Freezing one spin at a time: a lower bound for a 12-site piece of the triangular lattice in the Hubbard model

The sites, with one orbital each, lie on a triangular grid:

         1
   2   3
 4   5   6   7   8
           9      10
            11  12

The 16 nearest-neighbour bonds are 2–3, 4–5–6–7–8, 11–12, 1–3, 2–4, 2–5, 3–5, 3–6, 6–9, 7–9, 8–10, 9–11 and 10–12. The Hamiltonian is H = −t Σ hᵢⱼ + U Σ nᵢ↑nᵢ↓, where hᵢⱼ = Σσ (c†ᵢσ cⱼσ + h.c.) hops along a bond. Here t = −1 and U = 8, so energies are in units of |t|.

We bound E₀, the lowest energy of this finite lattice model with 10 electrons, from below using only 12×12 matrices.

Bounds are rounded outwards (lower ones down, upper ones up), unless marked “about”. Gaps and percentages come from the printed numbers.

The one-electron levels are −2.025, −2, −1.682, −1 (twice), −0.712, −0.113, 0.746, 1, 1.386, 2.205 and 3.196, so 10 free electrons close a shell below a gap of 0.288. Minimizing the one-body part and the interaction separately gives about −15.41. From above, the best determinant found, with Sᶻ = 1, gives −6.256 and a Lanczos vector of spin 1 over 627,264 determinants gives E₀ ≤ −7.724, a correlation energy of 1.468.

Every multiplet has a state with five electrons of each spin. Write H = H↑ + H↓, where H↑ has the up spins' one-body terms and half of the interaction. The down electrons don't move in H↑ (a Falicov–Kimball model), so its minimum is found by freezing them on five sites, raising those by 4, and filling the lowest five levels. H↓ has the same minimum. There are 792 patterns, in 438 symmetry classes, and all were bounded in interval arithmetic in 0.01 s. These are the lowest eight and the highest two. A bond is cut if just one of its ends holds a frozen electron.

frozen on | equivalent patterns | bonds cut | moving electrons there | energy ≥
{1, 4, 8, 10, 11} | 2 | 7 | 0.20 | −5.3463
{1, 8, 10, 11, 12} | 1 | 3 | 0.10 | −5.3315
{1, 4, 8, 10, 12} | 2 | 5 | 0.14 | −5.2371
{1, 3, 8, 10, 11} | 2 | 7 | 0.20 | −5.0965
{4, 8, 10, 11, 12} | 1 | 4 | 0.11 | −5.0129
{1, 2, 4, 10, 11} | 2 | 8 | 0.23 | −5.0094
{1, 4, 7, 8, 10} | 2 | 6 | 0.18 | −4.9670
{1, 2, 4, 8, 10} | 2 | 6 | 0.21 | −4.9630
{3, 5, 6, 9, 10} | 2 | 9 | 0.32 | −3.4612
{3, 5, 6, 7, 9} | 1 | 6 | 0.22 | −3.4499

With {1, 4, 8, 10, 11} frozen, the filled levels are −1.890, −1.227, −1.207, −0.614 and −0.408, and the next is 1.079. Before rounding, the filled levels add up to the table's first energy, so E₀ ≥ 2×(−5.3463) = −10.6926. That closes 61% of the distance from −15.41 to the upper bound and leaves 202% of the correlation energy.

Nothing yet makes the frozen and the moving electrons share one density, as the two spins do at Sᶻ = 0 in any multiplet. Adding Σ wᵢ(nᵢ↑ − nᵢ↓) to H↑ and subtracting it from H↓ leaves H unchanged, and keeps the halves mirror images. A moving electron now pays wᵢ and a frozen one −wᵢ. The table gives mean densities per spin and site for the pattern above, each rounded on its own, and tuned values of w, with w₁ = 0.

equivalent sites | frozen | moving | trial state | w
1 | 1 | 0.02 | 0.46 | 0
2 | 0 | 0.71 | 0.40 | 0.16
3 | 0 | 0.63 | 0.41 | 0.2
4 | 1 | 0.03 | 0.42 | 0.08
5 | 0 | 0.68 | 0.40 | 0.35
6 | 0 | 0.61 | 0.40 | 0.33
7, 9 | 0 | 0.63 | 0.41 | 0.15
8, 11 | 1 | 0.05 | 0.43 | 0.06
10, 12 | 1/2 | 0.48 | 0.42 | 0.1

lowest patterns now | bonds cut | filled levels' sum ≥ | Σw over the pattern | energy ≥
{6, 7, 9, 10, 12} | 6 | −3.8619 | 0.83 | −4.6919
{2, 3, 4, 5, 8} | 5 | −3.8377 | 0.85 | −4.6877
{1, 2, 3, 5, 8} | 6 | −3.9122 | 0.77 | −4.6822
{1, 8, 10, 11, 12} | 3 | −4.3613 | 0.32 | −4.6813
{1, 6, 7, 8, 9} | 5 | −3.9884 | 0.69 | −4.6784
{1, 4, 8, 10, 11} | 7 | −4.3771 | 0.3 | −4.6771

So E₀ ≥ 2×(−4.6919) = −9.3838, and the gap shrinks by 44%, to 113% of the correlation energy. For other U and electron numbers N the same steps give:

U | N | a lowest pattern at w = 0 | bonds cut | E₀ ≥ | with tuned w | E₀ ≤ (determinant)
−4 | 10 | {3, 5, 7, 10, 11} | 13 | −28.562 | −28.200 | −26.125
0.5 | 10 | {1, 2, 4, 8, 11} | 8 | −14.695 | −14.362 | −14.279
2 | 10 | {1, 4, 8, 10, 11} | 7 | −13.121 | −12.371 | −11.182
4 | 10 | {1, 4, 8, 10, 11} | 7 | −11.904 | −10.775 | −8.228
16 | 10 | {1, 8, 10, 11, 12} | 3 | −10.239 | −8.617 | −5.624
8 | 4 | {4, 5} | 4 | −7.948 | −7.526 | −6.811
8 | 6 | {1, 10, 12} | 3 | −10.428 | −9.705 | −8.419
8 | 8 | {1, 8, 10, 12} | 3 | −11.496 | −10.797 | −8.012
8 | 12 | {1, 2, 6, 7, 10, 11} | 13 | −5.878 | −5.612 | −3.215
8 | 14 | {3, 4, 5, 7, 9, 10, 11} | 12 | 6.183 | 6.460 | 9.503
8 | 16 | {5, 6, 7, 8, 9, 10, 11, 12} | 4 | 19.585 | 20.198 | 23.689